Which solvable potential comes closest to a cored logarithmic potential?

In the continuum in three dimensions, H = −∇² + V(r) (ħ = 1, mass ½), with V(r) = 0.5 ln(1 + r²). With n radial nodes, bound the levels (n = 0, ℓ = 0), (n = 0, ℓ = 1), (n = 0, ℓ = 2) and (n = 1, ℓ = 1) by pointwise comparison with solvable potentials. Errors, in brackets, are relative to the kinetic energy.

Bounds are rounded outwards (lower ones down, upper ones up). Errors and the gap come from the printed numbers.

Let U be V plus the centrifugal term. If U − W ≥ c everywhere, min–max puts each level above c plus W's level, and U − W ≤ c puts it below. Each c is proved in interval arithmetic, for rounded parameters. Only some of the forms tried are listed. On each side the last is the best, leaving aside any that barely improves on a simpler one. Errors are measured from the middle of the node count's interval.

For n = 0, ℓ = 0, U = 0.5 ln(1 + r²), and a validated node count gives 1.2246 < E < 1.2247, with a kinetic energy near 0.380.
- The Coulomb form, W = s(s − 1)/r² − b/r, has the level −b²/(2n + 2s)². With s = 1 and b = 1.2: W = −1.2/r and U − W ≥ 1.3844, tightest at r ≈ 1.6. Adding −(1.2/2)² ≈ −0.3600 gives E ≥ 1.024 (53%).
- The Pöschl–Teller form, W = α²s(s − 1)/sinh²(αr) − α²b(b + 1) sech²(αr), has the level −α²(b − s − 2n)² if b > s + 2n. With α = 0.4, s = 0.96 and b = 2.52: W = −0.006144/sinh²(0.4r) − 1.419264 sech²(0.4r) and U − W ≥ 1.5863, tightest at r ≈ 0.76 and 2.9. Adding −(0.4·1.56)² ≈ −0.3894 gives E ≥ 1.196 (7.5%).
- From below, the search found no gain from moving s away from 1 in the Coulomb form.
- The oscillator form, W = s(s − 1)/r² + b²r², has the level b(4n + 2s + 1). With s = 1 and b = 0.282: W = 0.079524r² and U − W ≤ 0.4988, tightest at r ≈ 2.3. Adding 0.282·3 ≈ 0.8460 gives E ≤ 1.345 (32%).
- The trigonometric Rosen–Morse form, W = s(s − 1)α²/sin²(αr) − bα cot(αr), has the level −b²/(2n + 2s)² + α²(n + s)² inside a wall at π/α. With α = 0.43, s = 1.41 and b = 1.6: W = 0.10689069/sin²(0.43r) − 0.688 cot(0.43r) and U − W ≤ 1.2346, tightest at r ≈ 0.90 and 3.1. Adding 0.6063² − (1.6/2.82)² ≈ 0.0457 gives E ≤ 1.281 (15%).
- From above, the search found no gain from moving s away from 1 in the oscillator form.
The gap is 22%. This is how far the two best curves lie from U:
r | 0.55 | 1.2 | 2.1 | 3.3 | 4.8
probability inside r | 2% | 16% | 50% | 85% | 98%
Pöschl–Teller, below | 0.023 | 0.021 | 0.016 | 0.007 | 0.121
trigonometric Rosen–Morse, above | 0.195 | 0.015 | 0.021 | 0.001 | 0.152

For n = 0, ℓ = 1, U = 0.5 ln(1 + r²) + 2/r², and a validated node count gives 1.7023 < E < 1.7024, with a kinetic energy near 0.448.
- Coulomb, with s = 2 and b = 2.7: W = 2/r² − 2.7/r and U − W ≥ 2.0512, tightest at r ≈ 3.0. Adding −(2.7/4)² ≈ −0.4556 gives E ≥ 1.595 (24%).
- Pöschl–Teller, with α = 0.25, s = 1.81 and b = 4.24: W = 0.09163125/sinh²(0.25r) − 1.3886 sech²(0.25r) and U − W ≥ 2.0574, tightest at r ≈ 1.8 and 4.3. Adding −(0.25·2.43)² ≈ −0.3691 gives E ≥ 1.688 (3.2%).
- Oscillator, with s = 2 and b = 0.187: W = 2/r² + 0.034969r² and U − W ≤ 0.8651, tightest at r ≈ 3.6. Adding 0.187·5 ≈ 0.9350 gives E ≤ 1.801 (22%).
- Trigonometric Rosen–Morse, with α = 0.24, s = 2.54 and b = 3.27: W = 0.22530816/sin²(0.24r) − 0.7848 cot(0.24r) and U − W ≤ 1.7567, tightest at r ≈ 1.8 and 4.5. Adding 0.6096² − (3.27/5.08)² ≈ −0.0427 gives E ≤ 1.714 (2.6%).

For n = 0, ℓ = 2, U = 0.5 ln(1 + r²) + 6/r², and a validated node count gives 2.04196 < E < 2.04197, with a kinetic energy near 0.473.
- Coulomb, with s = 3 and b = 4.15: W = 6/r² − 4.15/r and U − W ≥ 2.4499, tightest at r ≈ 4.4. Adding −(4.15/6)² ≈ −0.4784 gives E ≥ 1.971 (15%).
- Pöschl–Teller, with α = 0.17, s = 2.62 and b = 6.36: W = 0.12266316/sinh²(0.17r) − 1.35279744 sech²(0.17r) and U − W ≥ 2.43882, tightest at r ≈ 3.0 and 6.0. Adding −(0.17·3.74)² ≈ −0.40424 gives E ≥ 2.0345 (1.6%).
- Oscillator, with s = 3 and b = 0.137: W = 6/r² + 0.018769r² and U − W ≤ 1.16, tightest at r ≈ 5.1. Adding 0.137·7 ≈ 0.9590 gives E ≤ 2.119 (16%).
- Trigonometric Rosen–Morse, with α = 0.16, s = 3.73 and b = 5.06: W = 0.26068224/sin²(0.16r) − 0.8096 cot(0.16r) and U − W ≤ 2.15058, tightest at r ≈ 3.0 and 6.1. Adding 0.5968² − (5.06/7.46)² ≈ −0.10390 gives E ≤ 2.0467 (1.0%).

For n = 1, ℓ = 1, U = 0.5 ln(1 + r²) + 2/r², and a validated node count gives 2.1864 < E < 2.1865, with a kinetic energy near 0.470.
- Coulomb, with s = 2 and b = 4.12: W = 2/r² − 4.12/r and U − W ≥ 2.443, tightest at r ≈ 4.3. Adding −(4.12/6)² ≈ −0.4715 gives E ≥ 1.971 (46%).
- Pöschl–Teller, with α = 0.18, s = 1.73 and b = 6.6: W = 0.04091796/sinh²(0.18r) − 1.625184 sech²(0.18r) and U − W ≥ 2.4289, tightest at r ≈ 1.8 and 7.1. Adding −(0.18·2.87)² ≈ −0.2669 gives E ≥ 2.162 (5.2%).
- Oscillator, with s = 2 and b = 0.109: W = 2/r² + 0.011881r² and U − W ≤ 1.3818, tightest at r ≈ 6.4. Adding 0.109·9 ≈ 0.9810 gives E ≤ 2.363 (38%).
- Trigonometric Rosen–Morse, with α = 0.17, s = 2.77 and b = 4.37: W = 0.14169381/sin²(0.17r) − 0.7429 cot(0.17r) and U − W ≤ 2.1313, tightest at r ≈ 1.9 and 7.4. Adding 0.6409² − (4.37/7.54)² ≈ 0.0748 gives E ≤ 2.207 (4.4%).

By these comparisons, the step from (n = 0, ℓ = 2) up to (n = 1, ℓ = 1) is between 0.115 and 0.173, which proves their order.